Raising a lower bound a few operators at a time: one O–O σ bond and one lone pair of methyl hydroperoxide with its O2–O3 bond stretched to 3.55 Å

Methyl hydroperoxide (CH₄O₂, SMILES COO, with its heavy atoms numbered from the left), with its O2–O3 bond stretched from 1.43 to 3.55 Å. We keep 4 electrons in 3 atom-centred combinations of RHF/def2-SVP orbitals, and freeze the other 22. They are 1 = pz(O2), 2 = p(O2→O3), 3 = p(O3→O2).

Let a_p and b_p remove an up and a down electron from orbital p, and E_pq = a_p†a_q + b_p†b_q. Then H = Σ h_pq E_pq + ½ Σ (pq|rs) (E_pq E_rs − δ_qr E_ps) is defined by these rounded integrals, with h_pq = h_qp and (pq|rs) = (qp|rs) = (rs|pq). Any others are set to zero. That can drop small repulsion integrals, apart from their mean field, which we add to h. With that and the rounding, this H is only a model of the active space. Energies are in millihartree.
h11 = −2110, h22 = −2048, h33 = −1074, h23 = 5
(11|11) = 791, (11|22) = 693, (11|33) = 158, (22|22) = 748, (22|33) = 163, (33|33) = 725
(12|12) = 38
(11|23) = −11, (22|23) = −12, (33|23) = −4

E₀ is the lowest energy of this finite-basis H for N↑ = 2 up and N↓ = 2 down electrons. Write u_p = a_p†a_p and d_p = b_p†b_p for the occupations. ⟨H⟩ is linear in the moments, the expectation values of normal-ordered products, which make up the reduced density matrices (RDMs). As H is real, we can take the state to be real, so that a product and its adjoint have the same moment. We also average every state over exchanging up and down, so that ⟨d1⟩ = ⟨u1⟩ and so on. Minimizing ⟨H⟩ over all values of the moments that meet a chosen set of necessary conditions is a semidefinite program, and gives a lower bound (the variational 2-RDM method, or bootstrap).

The N-representability conditions that we impose are:
- Sum rules: ⟨(N↑ − 2)X⟩ = ⟨(N↓ − 2)X⟩ = 0, where X is 1, a_p†a_q or b_p†b_q.
- Box bounds: a product of occupations has a moment between 0 and 1, and any other moment is within ±0.5.
- ⟨A†A⟩ ≥ 0 for each single operator A that is a product of one or two creators or annihilators.
- The square O†O has ⟨O†O⟩ ≥ 0 for every real combination O of the operators in a chosen basis, so that their moment matrix ⟨A†B⟩ is positive semidefinite. It has a block for each way of changing N↑ and N↓, up to exchanging them: a†a (with b†b and 1), a†b, aa, ba, a†a†, a†b†, a and a†. Complete blocks give the P (pair), Q (hole pair) and G (particle–hole) conditions. With only two holes, Q alone would already be exact.

This H is small enough to diagonalize, so we do that first. To make a trial state, we take the main kets of the exact lowest state, and optimize and round their amplitudes. This trial state, which we don't normalize, gives an upper bound. In its kets, pq creates the singlet pair a_p†b_q† + a_q†b_p†, and pp creates a_p†b_p†.
ψ = 100|11 23⟩ + 9|11 22⟩ + 8|11 33⟩
Its energy is U ≈ −4728.332, and its correlation energy, counted from the determinant of its most occupied natural orbitals, is 241. The orbitals hold 2.00, 1.00 and 1.00 electrons. By the gap we mean U minus the lower bound, and by a gain or loss a rise or fall of the lower bound. We also solve with complete blocks beforehand, and use that bound and E₀ to judge our progress and decide when to stop.

We start with an empty basis. The bound is then −4858.0.

At each step we look for single operators or small groups that would rule out the current minimizer, and shortlist them, mainly by cheap estimates that use ψ. We try each candidate by solving again, and keep the one that raises the bound most per operator. Those that we show or work through are picked afterwards: the winner, and a sample that favours large gains and violations. Choices are made before rounding, and ties or very near ties are broken arbitrarily. Gains, losses and computed bounds follow from the rounded gaps, so a very small gain or loss shows as zero. Moments, matrix entries, weights and other diagnostics are each rounded from unrounded values, so they can disagree in the last digits, or show as zero when small. Numbers are computed in floating point unless they are called proved. Proved bounds are rounded outwards, and the windows between them come from the printed numbers, as do percentages. By the minimizer we mean the optimal moments, taken near their analytic centre if they aren't unique.

The dual solution is a certificate: it writes ⟨H⟩ as the bound plus nonnegative terms, such as weighted squares. A term's slack is its value in ψ, so the slacks add up to the gap and show where the bound, or ψ, falls short. In a tight certificate, an operator's square can therefore have a large weight only if the operator nearly annihilates ψ. A certificate's split into squares isn't unique, so squares that we quote in different places can come from different splits.

Step 1. The gap is 129.7. We try 22 candidates, and show 11.
(a) The minimizer has ⟨a1†b2†b1a2⟩ = −0.5 (0.00 in ψ; coefficient 76 in ⟨H⟩, counting every term with this moment), ⟨u1⟩ = 1, ⟨u2⟩ = 0.5, ⟨u1d1⟩ = 1 and ⟨u2d2⟩ = 0. For O = a1†b1 − 0.6 a2†b2,
⟨O†O⟩ = [⟨u1⟩ − ⟨u1d1⟩] + 0.36[⟨u2⟩ − ⟨u2d2⟩] + 1.2⟨a1†b2†b1a2⟩ = 0.00 + 0.18 − 0.60 = −0.42, against 0.18 in ψ.
Adding a1†b1 and a2†b2 would constrain ⟨a1†b2†b1a2⟩, whose box-bound term has slack 38. They gain 27.6.
(b) The minimizer has ⟨a1†b1†b2a2⟩ = −0.5 (0.00 in ψ; coefficient 76 in ⟨H⟩) and ⟨u1u2⟩ = 0.5. For O = b1†b2 + 0.8 a1†a2 + 0.4 a2†a1,
⟨O†O⟩ = 1.64[⟨u2⟩ − ⟨u1u2⟩] + 0.16[⟨u1⟩ − ⟨u1u2⟩] + 1.6⟨a1†b2†b1a2⟩ + 0.8⟨a1†b1†b2a2⟩ = 0.00 + 0.08 − 0.80 − 0.40 = −1.12, against 0.08 in ψ.
Adding a1†a2, a2†a1 and b1†b2 would constrain ⟨a1†b2†b1a2⟩ and ⟨a1†b1†b2a2⟩, whose box-bound terms have slack 38 + 38 = 76. They gain 61.0.
Gains from other candidates: a1†a2, b1†b2 and b2†b1 → 61.0; a1†b1, a2†b2 and a3†b2 → 36.5; a2†b2 and a3†b2 → 13.6; a2†b2, a3†b2 and a3†b3 → 13.6; b1a1, b2a2 and b3a2 → 12.0; b2a2 and b3a2 → 10.7; b2a2 and b2a3 → 10.7; a1†b1† and a2†b2† → 38.0; a1†b2† and a2†b1† → 38.0.
We keep a1†a2, a2†a1 and b1†b2. The new certificate has a2†a1 in the square of b1†b2 + 0.79 a1†a2 + 0.79 a2†a1, with weight 48, and its cross terms with a2†a1 supply all of the coefficient 76 of ⟨a1†b1†b2a2⟩ in ⟨H⟩.

In tables, O combines the new operators, and perhaps some already in the basis, so that its square has a negative average at the minimizer.

Step 2. The gap is 68.7. We try 22 candidates, and show 8.
The off-diagonal moments that lower the minimizer's energy most, relative to ψ, are ⟨d2a2†a3⟩ = 0.5 (0.04 in ψ; coefficient −48 in ⟨H⟩), ⟨a1†b2†b1a2⟩ = −0.25 (0.00 in ψ; coefficient 76 in ⟨H⟩), ⟨u1a2†a3⟩ = 0.5 (0.08 in ψ; coefficient −44 in ⟨H⟩) and ⟨d1a2†a3⟩ = 0.5 (0.08 in ψ; coefficient −44 in ⟨H⟩).
The minimizer has ⟨a2†a3⟩ = 0.5 (0.08 in ψ; coefficient 20 in ⟨H⟩), ⟨u2⟩ = 0.81 (0.50 in ψ), ⟨u3⟩ = 0.5, ⟨u2d3⟩ = 0.5, ⟨u3d3⟩ = 0 and ⟨d3a2†a3⟩ = 0. For O = a3†b3† + 0.8 a2†b3†,
⟨O†O⟩ = [1 − 2⟨u3⟩ + ⟨u3d3⟩] + 0.64[1 − ⟨u2⟩ − ⟨u3⟩ + ⟨u2d3⟩] + 1.6[⟨d3a2†a3⟩ − ⟨a2†a3⟩] = 0.00 + 0.12 − 0.80 = −0.68, against 0.25 in ψ.
Adding a2†b3† and a3†b3† would constrain ⟨a2†a3⟩, whose box-bound term has slack 12. They gain 13.9.
Other candidates:
add | O | ⟨O†O⟩ | in ψ | gain
a2†a3, d1, b2†b3 | a2†a3 − d1 + b2†b3 | −0.94 | 2.7 | 0.7
a3†a1 | a2†a1 + 0.7 a3†a1 | −0.27 | 0.63 | 5.8
b2†b1 | b2†b1 + 0.9 a2†a1 + 0.4 a1†a2 | −0.18 | 0.90 | 4.6
a2†b2, a3†b2 | a2†b2 + 0.9 a3†b2 | −0.46 | 0.42 | 8.1
a3†b2, a3†b3 | a3†b2 − 0.8 a3†b3 | −0.17 | 0.25 | 1.0
a2a1, a3a1 | a3a1 − 0.7 a2a1 | −0.27 | 0.63 | 5.8
a3†b2†, a3†b3† | a3†b3† + 0.8 a3†b2† | −0.68 | 0.25 | 13.9
We keep a2†b3† and a3†b3†.

Step 3. The gap is 54.8. We try 22 candidates, and show 10.
Terms with most slack, taking at most one from each block: 42(0.5 − ⟨a2†a3⟩) has 17; 42(0.5 − ⟨u1a2†a3⟩) has 17; the square of b1†b2 + 0.79 a1†a2 + 0.79 a2†a1 with weight 48 has 15.
The minimizer has ⟨u1a2†a3⟩ = 0.5 (0.08 in ψ; coefficient −44 in ⟨H⟩), ⟨u1u3⟩ = 0.19 (0.50 in ψ) and ⟨u1u2⟩ = 0.50. For O = a3a1 − 0.7 a2a1,
⟨O†O⟩ = ⟨u1u3⟩ + 0.49⟨u1u2⟩ − 1.4⟨u1a2†a3⟩ = 0.19 + 0.25 − 0.70 = −0.26, against 0.63 in ψ.
Adding a2a1 and a3a1 would constrain ⟨u1a2†a3⟩, whose box-bound term has slack 17. They gain 7.2.
Other candidates:
add | O | ⟨O†O⟩ | in ψ | gain
a3†a1 | a2†a1 + 0.7 a3†a1 | −0.26 | 0.63 | 7.2
b2†b1 | a2†a1 + b2†b1 + 0.7 a1†a2 + 0.7 b1†b2 | −0.46 | 1.0 | 4.5
a2†b2, a3†b2 | a2†b2 + 0.9 a3†b2 | −0.46 | 0.42 | 1.1
a2†b3, a3†b3 | a2†b3 + 0.6 a3†b3 | −0.42 | 0.13 | 39.3
b2a2, b3a2, b3a3 | b3a3 − 0.8 b3a2 + 0.4 b2a2 | −0.69 | 0.23 | 39.1
b3a2, b3a3 | b3a3 − 0.6 b3a2 | −0.42 | 0.13 | 39.1
a1†b2†, a1†b3† | a1†b2† + 0.7 a1†b3† | −0.54 | 0 | 2.0
a1†b2†, a2†b1† | a1†b2† + a2†b1† | −0.49 | 0 | 4.5
a2†, a3† | a2† + 0.7 a3† | −0.26 | 0.63 | 7.2
We keep a2†b3 and a3†b3. To see why a2†b3 and a3†b3 go together, note that a2†b3|11 33⟩ = −a3†b3|11 23⟩. These kets have amplitudes 8 and 100 in ψ, so they cancel in a2†b3 + 0.08 a3†b3. Its square averages to 0 in ψ, against 0.0032 for a2†b3 alone. The new certificate has a3†b3 in the square of a2†b3 + 0.08 a3†b3, with weight 494.

If a square averages to −v at the minimizer, forcing it up to zero should raise the bound by about kv²/2, where k is its stiffness. A new operator often gains more than that, since it allows other squares too. One extra solve gives the stiffness of every square: 1/k = gᵀ(∇²Φ)⁻¹g, where g is the gradient of that average with respect to the independent moments, and Φ = −μ Σ log det is the interior-point solver's barrier, summed over the blocks and scalar inequalities, at the central path's point with μ = gap/200. These estimates can be a poor guide, so we leave them out at steps where box bounds account for much of the gap, and out of a step's table, or its set of worked examples, if that has an estimate far above the gap.

Step 4. The gap is 15.51. We try 21 candidates, and show 12.
Slack in each block or other part of the certificate, leaving out any that rounds to zero: box bounds 1.8, a†a 13.7.
Terms with most slack: the square of b1†b2 + 0.72 a1†a2 + 0.72 a2†a1 with weight 53 has 13.7.
(a) The minimizer has ⟨d1a2†a3⟩ = −0.42 (0.08 in ψ; coefficient −44 in ⟨H⟩), ⟨u2⟩ = 0.76 (0.50 in ψ), ⟨u1⟩ = 0.74, ⟨u3⟩ = 0.50, ⟨u1d2⟩ = 0.50, ⟨u1d3⟩ = 0.50 and ⟨a2†a3⟩ = 0.06. For O = a2†b1† + 0.8 a3†b1†,
⟨O†O⟩ = [1 − ⟨u1⟩ − ⟨u2⟩ + ⟨u1d2⟩] + 0.64[1 − ⟨u1⟩ − ⟨u3⟩ + ⟨u1d3⟩] + 1.6[⟨d1a2†a3⟩ − ⟨a2†a3⟩] = 0.00 + 0.17 − 0.77 = −0.60, against 0 in ψ.
Adding a2†b1† and a3†b1† would give the enlarged matrix the lowest eigenvalue −0.37, whose eigenvector's square has stiffness 160, which suggests a gain of 11. They gain 1.91, though neither helps alone.
(b) The minimizer has ⟨a1†b2†b1a2⟩ = −0.19 (0.00 in ψ; coefficient 76 in ⟨H⟩), ⟨a1†b1†b2a2⟩ = −0.17 (0.00 in ψ; coefficient 76 in ⟨H⟩) and ⟨u1u2⟩ = 0.50. For O = a2†a1 + b2†b1 + 0.9 a1†a2 + 0.9 b1†b2,
⟨O†O⟩ = 2[⟨u1⟩ − ⟨u1u2⟩] + 1.62[⟨u2⟩ − ⟨u1u2⟩] + 3.62⟨a1†b2†b1a2⟩ + 3.6⟨a1†b1†b2a2⟩ = 0.48 + 0.42 − 0.69 − 0.61 = −0.40, against 1.0 in ψ.
Adding b2†b1 would give eigenvalue −0.11 and stiffness 250, so we expect 1.5. It gains 3.75.
(c) The minimizer has ⟨d2a2†a3⟩ = 0.5 (0.04 in ψ; coefficient −48 in ⟨H⟩), ⟨u2d2⟩ = 0.52 (0.00 in ψ) and ⟨u2d3⟩ = 0.50. For O = a2†b3 + 0.8 a2†b2,
⟨O†O⟩ = [⟨u3⟩ − ⟨u2d3⟩] + 0.64[⟨u2⟩ − ⟨u2d2⟩] + 1.6[⟨a2†a3⟩ − ⟨d2a2†a3⟩] = 0.00 + 0.15 − 0.70 = −0.55, against 0.38 in ψ.
Adding a2†b2 would give eigenvalue −0.33 and stiffness 87, so we expect 4.7. It gains 1.62.
Gains from other candidates: u2 and b2†b3 → 0.26; a2†a3, d1 and d2 → 1.13; a2†a3 and d2 → 0.26; a3†a2, d1 and d2 → 0.83; a1†b2 and a1†b3 → 1.91; b2a2, b3a2 and b2a3 → 0.00; b2a2, b3a2 and b3a3 → 0.00; a2†b2† → 1.62; a2†b2† and a3†b2† → 1.62.
We keep b2†b1, which moves an electron from pz(O2) to p(O2→O3). The new certificate has b2†b1 in the square of a1†a2 + 0.82 b1†b2 + 0.52 b2†b1 + 0.43 a2†a1, with weight 36, and its cross terms with b2†b1 supply 16 of the coefficient 76 of ⟨a1†b2†b1a2⟩ in ⟨H⟩.

Step 5. The gap is 11.76. We try 22 candidates, and show 12.
(a) The minimizer has ⟨d2a2†a3⟩ = 0.5 (0.04 in ψ; coefficient −48 in ⟨H⟩) and ⟨u2⟩ = 0.61 (0.50 in ψ). For A = a2†b2†, B = a1†b1† and C = a3†b2†,
⟨A†A⟩ = 1 − 2⟨u2⟩ + ⟨u2d2⟩ = 0.00
⟨A†B⟩ = ⟨a1†b1†b2a2⟩ = −0.21, ⟨B†B⟩ = 1 − 2⟨u1⟩ + ⟨u1d1⟩ = 0
⟨A†C⟩ = −⟨a2†a3⟩ + ⟨d2a2†a3⟩ = 0.42, ⟨B†C⟩ = ⟨a1†b1†b3a2⟩ = 0, ⟨C†C⟩ = 1 − ⟨u2⟩ − ⟨u3⟩ + ⟨u2d3⟩ = 0.39
So O = A + 0.6B − 0.6C has ⟨O†O⟩ = −0.62, against 0.23 in ψ.
Adding a1†b1†, a2†b2† and a3†b2† would give eigenvalue −0.49 and stiffness 1.4, so we expect 0.17. They gain 5.75, and separately they gain 0.00, 1.53 and 0.00.
(b) The minimizer has ⟨d2a2†a3⟩ = 0.5 (0.04 in ψ; coefficient −48 in ⟨H⟩), ⟨d1a2†a3⟩ = −0.39 (0.08 in ψ; coefficient −44 in ⟨H⟩), ⟨u1⟩ = 0.89, ⟨u2⟩ = 0.61, ⟨u3⟩ = 0.50, ⟨u1u2⟩ = 0.50 and ⟨u2u3⟩ = 0.11. For O = b2†b3 − 0.9 u2 + 0.7 u1,
⟨O†O⟩ = [⟨u3⟩ − ⟨u2u3⟩] + 0.81⟨u2⟩ + 0.49⟨u1⟩ − 1.8⟨d2a2†a3⟩ + 1.4⟨d1a2†a3⟩ − 1.26⟨u1u2⟩ = 0.39 + 0.49 + 0.44 − 0.90 − 0.55 − 0.63 = −0.76, against 0.80 in ψ.
Adding u1, u2 and b2†b3 would give eigenvalue −0.33 and stiffness 110, so we expect 6.0. They gain 0.95, though none of them helps alone.
(c) The minimizer has ⟨u2d2⟩ = 0.22, ⟨u2d3⟩ = 0.50 and ⟨a2†a3⟩ = 0.08. For O = a2†b2† − 0.6 a2†b3†,
⟨O†O⟩ = [1 − 2⟨u2⟩ + ⟨u2d2⟩] + 0.36[1 − ⟨u2⟩ − ⟨u3⟩ + ⟨u2d3⟩] − 1.2[⟨d2a2†a3⟩ − ⟨a2†a3⟩] = 0.00 + 0.14 − 0.50 = −0.36, against 0.23 in ψ.
Adding a2†b2† would give eigenvalue −0.27 and stiffness 33, so we expect 1.2. It gains 1.53.
Gains from other candidates: u1, u2 and b3†b2 → 0.84; a2†a3, d1 and d2 → 0.95; a3†a2, d1 and d2 → 0.84; a1†b2 and a1†b3 → 1.86; a2†b2 → 1.53; a2†b2 and a3†b2 → 1.57; b1a1, b2a2 and b3a2 → 0.65; b2a2 and b3a2 → 0.65; b2a2 and b2a3 → 0.65.
We keep a1†b1†, a2†b2† and a3†b2†. Note that a3†b3†|11 22⟩ = −a3†b2†|11 23⟩. These kets have amplitudes 9 and 100 in ψ, so they cancel in a3†b3† + 0.09 a3†b2†. Its square averages to 0 in ψ, against 0.0040 for a3†b3† alone. The new certificate has a3†b2† in the square of a3†b3† + 0.09 a3†b2† − 0.03 a2†b2†, with weight 311.

Step 6. The gap is 6.01. We try 14 candidates, and show 6.
(a) The minimizer has ⟨a1†b2†b1a2⟩ = −0.25 (0.00 in ψ; coefficient 76 in ⟨H⟩), ⟨u2⟩ = 0.75 (0.50 in ψ), ⟨u1⟩ = 0.75 and ⟨u1d2⟩ = 0.50. For O = a1†b2† + a2†b1†,
⟨O†O⟩ = 2[1 − ⟨u1⟩ − ⟨u2⟩ + ⟨u1d2⟩] + 2⟨a1†b2†b1a2⟩ = 0.00 − 0.50 = −0.50, against 0 in ψ.
Adding a1†b2† and a2†b1† gains 5.65, though neither helps alone.
(b) The minimizer has ⟨u2d2⟩ = 0.503 (0.00 in ψ), ⟨a1†b2†b1a2⟩ = −0.250 (0.00 in ψ; coefficient 76 in ⟨H⟩), ⟨u2⟩ = 0.749, ⟨u3⟩ = 0.50, ⟨u1d1⟩ = 0.50, ⟨u3d3⟩ = 0.00, ⟨a1†b3†b1a3⟩ = 0 and ⟨a2†b3†b2a3⟩ = 0.25. For O = a2†b2 − 0.8 a1†b1 + 0.4 a3†b3,
⟨O†O⟩ = [⟨u2⟩ − ⟨u2d2⟩] + 0.64[⟨u1⟩ − ⟨u1d1⟩] + 0.16[⟨u3⟩ − ⟨u3d3⟩] + 1.6⟨a1†b2†b1a2⟩ − 0.8⟨a2†b3†b2a3⟩ + 0.64⟨a1†b3†b1a3⟩ = 0.246 + 0.160 + 0.080 − 0.400 − 0.200 + 0.000 = −0.114, against 0.18 in ψ.
Adding a1†b1 and a2†b2 gains 0.25, and separately they gain 0.00 and 0.21.
Gains from other candidates: a1†b1, a2†b2 and a3†b2 → 0.43; a2†b2 → 0.21; a1†b2† and a1†b3† → 0.64; a2†b1† and a3†b1† → 0.64.
We keep a1†b2† and a2†b1†. Since a1†b2† puts an electron into the nearly full pz(O2), it nearly annihilates ψ, and its square averages to about 0 there. The new certificate has a1†b2† in the square of a1†b2† + 0.24 a2†b1†, with weight 156, and its cross terms with a1†b2† supply all of the coefficient 76 of ⟨a1†b2†b1a2⟩ in ⟨H⟩.

Step 7. The gap is 0.355. We try 12 candidates, and show 10.
(a) The minimizer has ⟨d1a2†a3⟩ = −0.001 (0.08 in ψ; coefficient −44 in ⟨H⟩), ⟨u1⟩ = 1, ⟨u2⟩ = 0.50, ⟨u1d1⟩ = 1, ⟨u2u3⟩ = 0 and ⟨u1a2†a3⟩ = 0.089. For O = u1 − d1 + 0.2 b3†b2,
⟨O†O⟩ = 2⟨u1⟩ + 0.04[⟨u2⟩ − ⟨u2u3⟩] − 2⟨u1d1⟩ + 0.4⟨d1a2†a3⟩ − 0.4⟨u1a2†a3⟩ = 2.0000 + 0.0200 − 2.0000 − 0.0004 − 0.0356 = −0.0160, against 0.020 in ψ.
Adding u1, d1 and b3†b2 gains 0.271, though none of them helps alone.
(b) The minimizer has ⟨d2a2†a3⟩ = 0.135 (0.04 in ψ; coefficient −48 in ⟨H⟩), ⟨u3⟩ = 0.500, ⟨u2d2⟩ = 0.00, ⟨u2d3⟩ = 0.50, ⟨u3d3⟩ = 0.00, ⟨a2†a3⟩ = 0.089, ⟨d3a2†a3⟩ = 0.045 and ⟨a2†b3†b2a3⟩ = 0.50. For O = a2†b3 + 0.7 a2†b2 + 0.7 a3†b3,
⟨O†O⟩ = [⟨u3⟩ − ⟨u2d3⟩] + 0.49[⟨u2⟩ − ⟨u2d2⟩] + 0.49[⟨u3⟩ − ⟨u3d3⟩] + 1.4[⟨a2†a3⟩ − ⟨d2a2†a3⟩] − 1.4⟨d3a2†a3⟩ − 0.98⟨a2†b3†b2a3⟩ = 0.000 + 0.245 + 0.245 − 0.064 − 0.063 − 0.490 = −0.127, against 0.003 in ψ.
Adding a2†b2 gains 0.345.
(c) The minimizer has ⟨u1d2⟩ = 0.50 and ⟨u1d3⟩ = 0.50. For O = a2†b1† + a3†b1†,
⟨O†O⟩ = [1 − ⟨u1⟩ − ⟨u2⟩ + ⟨u1d2⟩] + [1 − ⟨u1⟩ − ⟨u3⟩ + ⟨u1d3⟩] + 2[⟨d1a2†a3⟩ − ⟨a2†a3⟩] = 0.000 + 0.000 − 0.180 = −0.180, against 0 in ψ.
Adding a3†b1† gains 0.345.
Gains from other candidates: u1, a3†a2 and d1 → 0.271; a3†b2 → 0.345; b2a2 and b3a2 → 0.345; b2a2, b3a2 and b3a3 → 0.345; b2a2 and b2a3 → 0.345; b2a2, b2a3 and b3a3 → 0.345; a1†b3† → 0.345.
We keep a2†b2, which flips the spin in p(O2→O3). The new certificate has a2†b2 in the square of a2†b3 + 0.15 a3†b3 + 0.07 a2†b2, with weight 94, and its cross terms with a2†b2 supply −13 of the coefficient −48 of ⟨d2a2†a3⟩ in ⟨H⟩.

With 14 operators added, the bound is −4728.342 and the gap is 0.010. We stop here, because little is left to gain in this way.

Completing every block, which gives all of P, Q and G, would leave a gap of 0.010. Adding the T1 and T2 conditions as well, ⟨O†O + OO†⟩ ≥ 0 for every cubic O, would leave 0.010.

To see which of the first 6 choices still matter, we take each out of the final basis in turn:
operators | gain when added | loss if removed now
a1†a2, a2†a1, b1†b2 | 61.0 | 0.000
a2†b3†, a3†b3† | 13.9 | 53.7
a2†b3, a3†b3 | 39.3 | 39.8
b2†b1 | 3.75 | 0.000
a1†b1†, a2†b2†, a3†b2† | 5.75 | 10.22
a1†b2†, a2†b1† | 5.65 | 5.79

A cheaper search takes the candidate with the highest score per operator at each step, without trying the others. Let −v be the lowest eigenvalue that the candidate's block would have at the minimizer, and s the average in ψ of that eigenvector's square. From the same start, each score picks up to 13 operators, and stops sooner if it finds no candidate that fits. These are its picks, and the gap after each:
By the violation v: a1†a2 and b1†b2 → 105.7; a2†a1 → 68.7; a3†a1 → 62.9; a2†b3†, a3†b2† and a3†b3† → 47.6; a1†b2 and a1†b3 → 45.7; a2†b2† → 13.60; a1†b1† → 11.40; b2†b1 → 5.76; a2†b1 → 5.72.
By the relative violation v/(v + s): a1†a2 and b1†b2 → 105.7; a2†a1 → 68.7; a1†b2† and a2†b1† → 64.1; a1†b1† and a2†b2† → 53.7; a2†b2 and a3†b2 → 40.1; a2†b3 → 23.29; a1†b3† → 16.31; a3†b1† → 16.31; a2†b3† → 16.26.
By their product v²/(v + s): a1†a2 and b1†b2 → 105.7; a1†b2† and a2†b1† → 91.7; a1†b1† and a2†b2† → 53.7; a2†b2 and a3†b2 → 40.1; a2†b3 → 23.29; a1†b3† → 16.31; a2†b3† and a3†b3† → 0.010; a3†b3 → 0.010.
The search above left 0.355 after 13 operators.

For a proof in whole numbers, we take the conditions that we chose, and leave out operators or split blocks wherever that loses little. We then search for whole numbers near their sum-of-squares certificate for 40⟨H⟩, by lattice reduction and simulated annealing. Each Gram matrix Z below is given by its lower triangle. It is positive semidefinite, since in Gaussian elimination every pivot is positive, and so Σ Z_AB ⟨A†B⟩ ≥ 0.

a2†b3: 18066
a3†b3: 1760 184
a2†b2: 265 37 14
Pivots: 18066, 13, 0.14

a3†b3†: 25894
a1†b1†: 0 22706
a2†b2†: 0 1520 2258
a3†b2†: 1205 0 185 86
a2†b3†: 1115 0 0 37 64
Pivots: 25894, 22706, 2156, 14, 0.21

a2†b1†: 9230
a1†b2†: 1520 9174
Pivots: 9230, 8924

Sum rules: (N↑ − 2)(−59366 + 26334 u1 + 26066 u2 − 1760 a2†a3 − 13694 u3 + 9360 d1 + 27676 d2 − 1760 b2†b3 + 3280 d3)
Subtract the averages of all these from 40⟨H⟩. For example, these coefficients of 40⟨H⟩ split as follows:
⟨a2†a3⟩: 800 = 530 (a†b) − 5010 (a†b†) + 5280 (sum rules)
⟨u1a2†a3⟩: −1760 = −1760 (sum rules)
⟨d1a2†a3⟩: −1760 = −1760 (sum rules)
⟨d2a2†a3⟩: −1920 = −530 (a†b) + 370 (a†b†) − 1760 (sum rules)
⟨d3a2†a3⟩: −640 = −3520 (a†b) + 4640 (a†b†) − 1760 (sum rules)
The remainder is −188144 − 564⟨u1⟩ − 426⟨u1d1⟩ + 668⟨u2u3⟩ + 10⟨u3d3⟩, which by the box bounds is at least −189134.
So E₀ ≥ −189134/40. The computed bound was −4728.342, so this shorter proof gives up 0.008.

With the trial state, we have proved −4728.350 ≤ E₀ ≤ −4728.331, a window of 0.019, or 0.008% of ψ's correlation energy. Our earlier diagonalization gave E₀ ≈ −4728.341, so the lower bound is off by 0.009 and the upper by 0.010.